Extinction rate of a population with infection, one-way infection, hopping and pair annihilation

Each site of an infinite chain is empty (0) or holds a particle (1). Strings of adjacent sites change as follows:
1 → 0 at rate 1
10 → 11 and 01 → 11 at rate 0.25 each
10 → 11 at rate 0.5
10 → 01 and 01 → 10 at rate 0.5 each
11 → 00 at rate 1
Bound the gap α above the empty state: the supremum of the rates at which the mean particle number decays exponentially from every finite start.

Bounds are rounded outwards (lower ones down, upper ones up). The percentage width comes from the printed bounds.

Let [w] count the occurrences of a pattern w, with * for any site, and let a prime denote the expected rate of change. Empty sites can be eliminated, as in [10] = [1] − [11]. Then
[1]′ = −3[11]
[11]′ = [1] − 5[11] + 2[1*1] − 3[111]
[1*1]′ = 2[11] − 4[1*1] − 3[111] + 2[1**1] − 1.25[1*11] − 1.75[11*1]
[111]′ = [11] + [1*1] − 8[111] + 1.25[1*11] + 0.75[11*1] − 3[1111]

Lower bounds. These equations need not close. It is enough to find a combination F, at least a multiple of the particle number, with F′ ≤ −γF in every finite configuration; then α ≥ γ.
- F = [1] has F′ = −3[11]. On the configurations 1, 11, 101, 111, 1001, 1011, 1101, 1111, −F′/F is 0, 1.50, 0, 2.00, 0, 1.00, 1.00, 2.25. In general −F′ = 3[11] ≥ 0, which does not show decay.
- F = 20[1] − 11[11] = 9[1] + 11[01] has F′ = −11[1] − 5[11] − 22[1*1] + 33[111]. On the configurations 1, 11, 101, 111, 1001, 1011, 1101, 1111, −F′/F is 0.55, 0.93, 1.10, 0.84, 0.55, 1.22, 1.22, 0.79. In general −F′ − 0.55F = 0.05[11] + 11[011] + 22[101] ≥ 0, so α ≥ 0.55.
- F = 10[1] − 7[11] − 2[1*1] + 3[111] = 4[1] + 3[01] + 2[001] + [010] has F′ = −7[1] + 4[11] − 3[1*1] + 3[111] − 4[1**1] + 6.25[1*11] + 5.75[11*1] − 9[1111]. On the configurations 1, 11, 101, 111, 1001, 1011, 1101, 1111, −F′/F is 0.70, 0.77, 0.94, 0.76, 0.90, 0.85, 0.87, 0.81. In general −F′ − 0.7F = 0.55[11] + 0.4[101] + 1.75[0101] + 0.35[0110] + 4[1001] + 2.25[1010] + 0.65[1111] ≥ 0, so α ≥ 0.7.

Upper bounds. Ending the process once its particles span more than 3 sites only speeds the decay. The shapes 1, 11, 101, 111 then have the generator G = [[−2,1,0,0], [2,−5,1,1], [2,1,−6,1], [2,2,1,−7]]. The vector f = (38, 34, 28, 29) has −Gf = (42, 37, 29, 31) ≤ 1.11f, so α ≤ 1.11. Widths 2, 4, 6, 9, 12 with f optimized give 1.44, 0.942, 0.821, 0.7779, 0.7704 (the last in 5 s).

An F with F′ ≥ −γF likewise gives α ≤ γ. Linear programs over the patterns up to each length, verified in integers, give:
length | α ≥ | α ≤ | seconds
1 | none | 3.00 | 0.2
2 | 0.550 | 1.63 | 0.2
3 | 0.723 | 1.14 | 0.2
4 | 0.756 | 0.924 | 0.2
5 | 0.7664 | 0.842 | 0.3
6 | 0.7682 | 0.806 | 0.4
8 | 0.7687 | 0.780 | 5

So 0.7687 ≤ α ≤ 0.7704, a width of 0.22% of the upper bound. Of the lengths tried, 2 is the first to prove exponential extinction.